A ladder of bounds on the lowest ¹Ag, ³B₃u and ¹B₃u levels of H₅³⁺ (flat bow tie, R = 3 bohr)

Two electrons move in the continuum around fixed nuclei: the equilateral triangles H(1)–H(2)–H(3) and H(1)–H(4)–H(5), of side R, point in opposite directions from H(1), in one plane, with H(2) on the same side as H(4), where R = 3. In atomic units Ĥ = h₁ + h₂ + 1/r₁₂, with h = −∇²/2 − 1/r_H(1) − 1/r_H(2) − 1/r_H(3) − 1/r_H(4) − 1/r_H(5). Energies omit the nuclear repulsion, 6·1/3 + 2·1/5.196 + 2·1/6 ≈ 2.718. The point group is D2h, with H(1) at (0, 0, 0) and H(2) at (−2.60, 1.50, 0) and the others placed by symmetry. In each of the sectors ¹Ag (totally symmetric), ³B₃u (transforming like x) and ¹B₃u, the levels are E₀ ≤ E₁ ≤ …, with each multiplet counted once. Enclose E₀.

Bounds are rounded outwards (lower ones and ρ down, upper ones up). Percentage gaps come from the printed numbers.

The simplest bound unites the centres. With the hydrogen-like g_A = −∇²/2 − 5/r_A, h = (1/5)g_H(1) + (1/5)g_H(2) + (1/5)g_H(3) + (1/5)g_H(4) + (1/5)g_H(5), so dropping the repulsion and filling each g's shells gives at least −25 for singlets (1s²) and −15.625 for triplets (1s 2s). The states of h below −0.66 are counted by the eigenvalues above 1 of its Birman–Schwinger kernel. Expanding that in 1425 Sturmians, with a bound on the rest, shows that eigenvalue number 21 is at most 0.966, so there are only 20: 5×ag + 4×b₃u + 3×b₂u + 2×b₁g + 3×b₁u + b₂g + b₃g + au. Gaussian orbitals |i⟩ approximate those, and b₂g + ag + b₃u + b₂u more allow for correlation. Bounds on their residuals prove h ≥ Σ eᵢ|i⟩⟨i| − 0.66(1 − P), where P projects on all 24. These are the main ones used below, with their radius about the centre of charge, their mean inverse distance from each kind of centre (which shows where they sit) and their e:

orbital | √⟨r²⟩ | ⟨1/r_H(1)⟩ | ⟨1/r_H(2)⟩ | e
1ag | 1.89 | 0.91 | 0.36 | −1.8671
1b₃u | 2.94 | 0.39 | 0.45 | −1.6291
2ag | 2.97 | 0.63 | 0.43 | −1.4449
1b₂u | 3.04 | 0.38 | 0.43 | −1.4338
1b₁g | 3.3 | 0.34 | 0.47 | −1.3702
2b₃u | 3.9 | 0.40 | 0.31 | −0.9303

¹Ag has 6·7/2 (ag⊗ag) + 5·6/2 (b₃u⊗b₃u) + 4·5/2 (b₂u⊗b₂u) + 2·3/2 (b₁g⊗b₁g) + 3·4/2 (b₁u⊗b₁u) + 2·3/2 (b₂g⊗b₂g) + 1·2/2 (b₃g⊗b₃g) + 1·2/2 (au⊗au) = 60 configurations. ³B₃u has 6·5 (ag⊗b₃u) + 4·2 (b₂u⊗b₁g) + 3·2 (b₁u⊗b₂g) + 1·1 (b₃g⊗au) = 45 configurations. ¹B₃u has 6·5 (ag⊗b₃u) + 4·2 (b₂u⊗b₁g) + 3·2 (b₁u⊗b₂g) + 1·1 (b₃g⊗au) = 45 configurations. Without repulsion a configuration has its bare energy, the sum of its e. A state with an electron outside P is only known to lie above −1.8671 − 0.66 = −2.5271, a ceiling on every bound from these orbitals. Bazley's projection restores part of the repulsion: by Cauchy–Schwarz, 1/r₁₂ is at least the operator that is (Q r₁₂ Q)⁻¹ on a set Q of configurations and 0 elsewhere, so that replacement lowers every level.

Alone in Q, a configuration is lifted by 1/⟨r₁₂⟩, which is less than its true ⟨1/r₁₂⟩, while the others stay at their bare energies. The lowest few are:

sector | configuration | bare | ⟨r₁₂⟩ | bare + 1/⟨r₁₂⟩ | ⟨1/r₁₂⟩
¹Ag | (1ag)² | −1.8671 − 1.8671 = −3.7342 | 2.400 | −3.32 | 0.566
¹Ag | 1ag 2ag | −1.8671 − 1.4449 = −3.3120 | 3.039 | −2.98 | 0.526
¹Ag | (1b₃u)² | −1.6291 − 1.6291 = −3.2582 | 3.744 | −2.99 | 0.389
¹Ag | (2ag)² | −1.4449 − 1.4449 = −2.8898 | 3.751 | −2.62 | 0.391
³B₃u | 1ag 1b₃u | −1.8671 − 1.6291 = −3.4962 | 3.789 | −3.23 | 0.302
³B₃u | 1b₃u 2ag | −1.6291 − 1.4449 = −3.0740 | 4.755 | −2.86 | 0.257
³B₃u | 1b₂u 1b₁g | −1.4338 − 1.3702 = −2.8040 | 5.278 | −2.61 | 0.205
³B₃u | 1ag 2b₃u | −1.8671 − 0.9303 = −2.7974 | 3.947 | −2.54 | 0.315
¹B₃u | 1ag 1b₃u | −1.8671 − 1.6291 = −3.4962 | 2.696 | −3.13 | 0.468
¹B₃u | 1b₃u 2ag | −1.6291 − 1.4449 = −3.0740 | 2.764 | −2.71 | 0.488
¹B₃u | 1b₂u 1b₁g | −1.4338 − 1.3702 = −2.8040 | 2.874 | −2.46 | 0.499
¹B₃u | 1ag 2b₃u | −1.8671 − 0.9303 = −2.7974 | 3.842 | −2.54 | 0.394

With Q made of all configurations of the lowest orbitals (18 s in all), each sector's first two levels are bounded as follows:

orbitals | size of Q in ¹Ag | E₀ ≥ | E₁ ≥ | size of Q in ³B₃u | E₀ ≥ | E₁ ≥ | size of Q in ¹B₃u | E₀ ≥ | E₁ ≥
1 | 1 | −3.3176 | −3.3120 | 0 | −3.4962 | −3.0740 | 0 | −3.4962 | −3.0740
2 | 2 | −3.3152 | −3.3120 | 1 | −3.2323 | −3.0740 | 1 | −3.1253 | −3.0740
3 | 4 | −3.3140 | −2.9933 | 2 | −3.2253 | −2.8393 | 2 | −3.1244 | −2.8040
4 | 5 | −3.3121 | −2.9931 | 2 | −3.2253 | −2.8393 | 2 | −3.1244 | −2.8040
6 | 7 | −3.3103 | −2.9913 | 3 | −3.2247 | −2.8393 | 3 | −3.1199 | −2.7974
9 | 13 | −3.3075 | −2.9891 | 6 | −3.2239 | −2.8385 | 6 | −3.1169 | −2.7974
13 | 23 | −3.3059 | −2.9814 | 15 | −3.2196 | −2.8268 | 15 | −3.1053 | −2.7027
20 | 43 | −3.3047 | −2.9790 | 30 | −3.2192 | −2.8245 | 30 | −3.1040 | −2.6962
22 | 51 | −3.3034 | −2.9770 | 37 | −3.2190 | −2.8240 | 37 | −3.1029 | −2.6958
24 | 60 | −3.3023 | −2.9748 | 45 | −3.2182 | −2.8216 | 45 | −3.1009 | −2.6941

For a normalized ψ of K symmetrized correlated Gaussians, λ = ⟨Ĥ⟩ is an upper bound and r = (Ĥ − λ)ψ is the residual. If λ < ρ ≤ E₁, then (Ĥ − E₀)(Ĥ − ρ) ≥ 0, which gives Temple's E₀ ≥ λ − ‖r‖²/(ρ − λ). Even with half its kinetic energy, h is certified to stay above −2.7. So with T the electrons' kinetic energy and any s > 0, Ĥ + c ≥ (T + s)/2 for c = 5.4 + s/2. Dividing the product by Ĥ + c discounts the residual's short wavelengths, and gives the weighted bound E₀ ≥ λ − μ(ρ + c)/(ρ − λ) for a certified μ ≥ 2⟨r|(T + s)⁻¹|r⟩. Both norms are rounded up far enough to cover the rounding of λ.

¹Ag has ρ = −2.975, s = 1 and c = 5.9:

K | λ | ‖r‖² | μ | Temple's bound | weighted bound | seconds
4 | −3.265 | 0.460 | 0.0459 | −4.86 | −3.728 | 0.1
8 | −3.281 | 0.378 | 0.0196 | −4.52 | −3.469 | 0.3
16 | −3.2896 | 0.225 | 0.00591 | −4.005 | −3.3446 | 0.7
32 | −3.29189 | 0.107 | 0.000980 | −3.630 | −3.30094 | 2.2
64 | −3.29224 | 0.0505 | 0.000148 | −3.452 | −3.29361 | 8.3
128 | −3.292294 | 0.0210 | 1.81×10⁻⁵ | −3.3585 | −3.292461 | 27
256 | −3.2923006 | 0.00892 | 2.23×10⁻⁶ | −3.3205 | −3.2923212 | 100

In the last row ρ − λ = 0.3173006, so the weighted bound subtracts 2.23×10⁻⁶·2.925/0.3173006 ≤ 0.0000206.

³B₃u has ρ = −2.822, s = 1 and c = 5.9:

K | λ | ‖r‖² | μ | Temple's bound | weighted bound | seconds
4 | −3.194 | 0.456 | 0.0375 | −4.42 | −3.505 | 0.1
8 | −3.2086 | 0.358 | 0.0149 | −4.135 | −3.3273 | 0.3
16 | −3.2139 | 0.200 | 0.00329 | −3.725 | −3.2398 | 0.8
32 | −3.21521 | 0.0956 | 0.000620 | −3.459 | −3.22007 | 2.1
64 | −3.215444 | 0.0312 | 8.11×10⁻⁵ | −3.2948 | −3.216079 | 6.7
128 | −3.2154737 | 0.0180 | 9.58×10⁻⁶ | −3.2613 | −3.2155487 | 25
256 | −3.2154770 | 0.00724 | 1.31×10⁻⁶ | −3.2339 | −3.2154873 | 110

In the last row ρ − λ = 0.3934770, so the weighted bound subtracts 1.31×10⁻⁶·3.078/0.3934770 ≤ 0.0000103.

¹B₃u has ρ = −2.695, s = 1 and c = 5.9:

K | λ | ‖r‖² | μ | Temple's bound | weighted bound | seconds
4 | −3.063 | 0.581 | 0.0529 | −4.65 | −3.524 | 0.1
8 | −3.081 | 0.374 | 0.0165 | −4.050 | −3.219 | 0.3
16 | −3.0878 | 0.217 | 0.00458 | −3.641 | −3.1252 | 0.8
32 | −3.08947 | 0.114 | 0.000909 | −3.379 | −3.09686 | 2.5
64 | −3.08983 | 0.0490 | 0.000140 | −3.214 | −3.09097 | 8.7
128 | −3.089884 | 0.0214 | 1.85×10⁻⁵ | −3.1441 | −3.090035 | 30
256 | −3.0898900 | 0.00839 | 2.47×10⁻⁶ | −3.1112 | −3.0899101 | 120

In the last row ρ − λ = 0.3948900, so the weighted bound subtracts 2.47×10⁻⁶·3.205/0.3948900 ≤ 0.0000201.

Here are the lower bounds together. In brackets is each one's gap to the best upper bound, relative to the ionization energy (the ion's ground energy, from a separate trial function, less this level's upper bound: −1.867 + 3.292 = 1.425 for ¹Ag, −1.867 + 3.215 = 1.348 for ³B₃u, −1.867 + 3.089 = 1.222 for ¹B₃u).

method | ¹Ag | ³B₃u | ¹B₃u
united centres | −25 (1523%) | −15.625 (921%) | −25 (1793%)
bare | −3.7342 (31%) | −3.4962 (21%) | −3.4962 (33%)
Bazley, one configuration | −3.3176 (1.8%) | −3.2323 (1.2%) | −3.1253 (2.9%)
Bazley, 24 orbitals | −3.3023 (0.70%) | −3.2182 (0.20%) | −3.1009 (0.90%)
Temple | −3.3205 (2.0%) | −3.2339 (1.4%) | −3.1112 (1.7%)
weighted | −3.2923212 (0.0014%) | −3.2154873 (0.00076%) | −3.0899101 (0.0016%)
E₀ ∈ | [−3.2923212, −3.2923006] | [−3.2154873, −3.2154770] | [−3.0899101, −3.0898900]

³B₃u − ¹Ag is in [0.0768133, 0.0768442], and the first row whose bound on ³B₃u proves that order is "Bazley, one configuration". ¹B₃u − ¹Ag is in [0.2023905, 0.2024312], and the first row whose bound on ¹B₃u proves that order is "Bazley, one configuration". Adding at least 2.718 for the centres puts ¹Ag above −0.575, at least 0.425 above separated ground-state H + H + H⁺ + H⁺ + H⁺ (−1/2 − 1/2 = −1). Adding at least 2.718 for the centres puts ³B₃u above −0.498, at least 0.502 above separated ground-state H + H + H⁺ + H⁺ + H⁺. The lowest triplet is ³B₃u, as the same methods give ³B₂u ≥ −3.0125, ³Ag ≥ −3.0012, ³B₁g ≥ −2.9511 and at least −2.7259 in every other sector. The last trial functions have these means, which are not bounds (Σ runs over the electrons, and equivalent centres are averaged):

state | kinetic energy | r₁₂ | 1/r₁₂ | Σ1/r_H(1) | Σ1/r_H(2)
¹Ag | 0.835 | 3.56 | 0.347 | 1.342 | 0.783
³B₃u | 0.968 | 4.31 | 0.260 | 1.126 | 0.830
¹B₃u | 1.060 | 3.24 | 0.360 | 1.344 | 0.791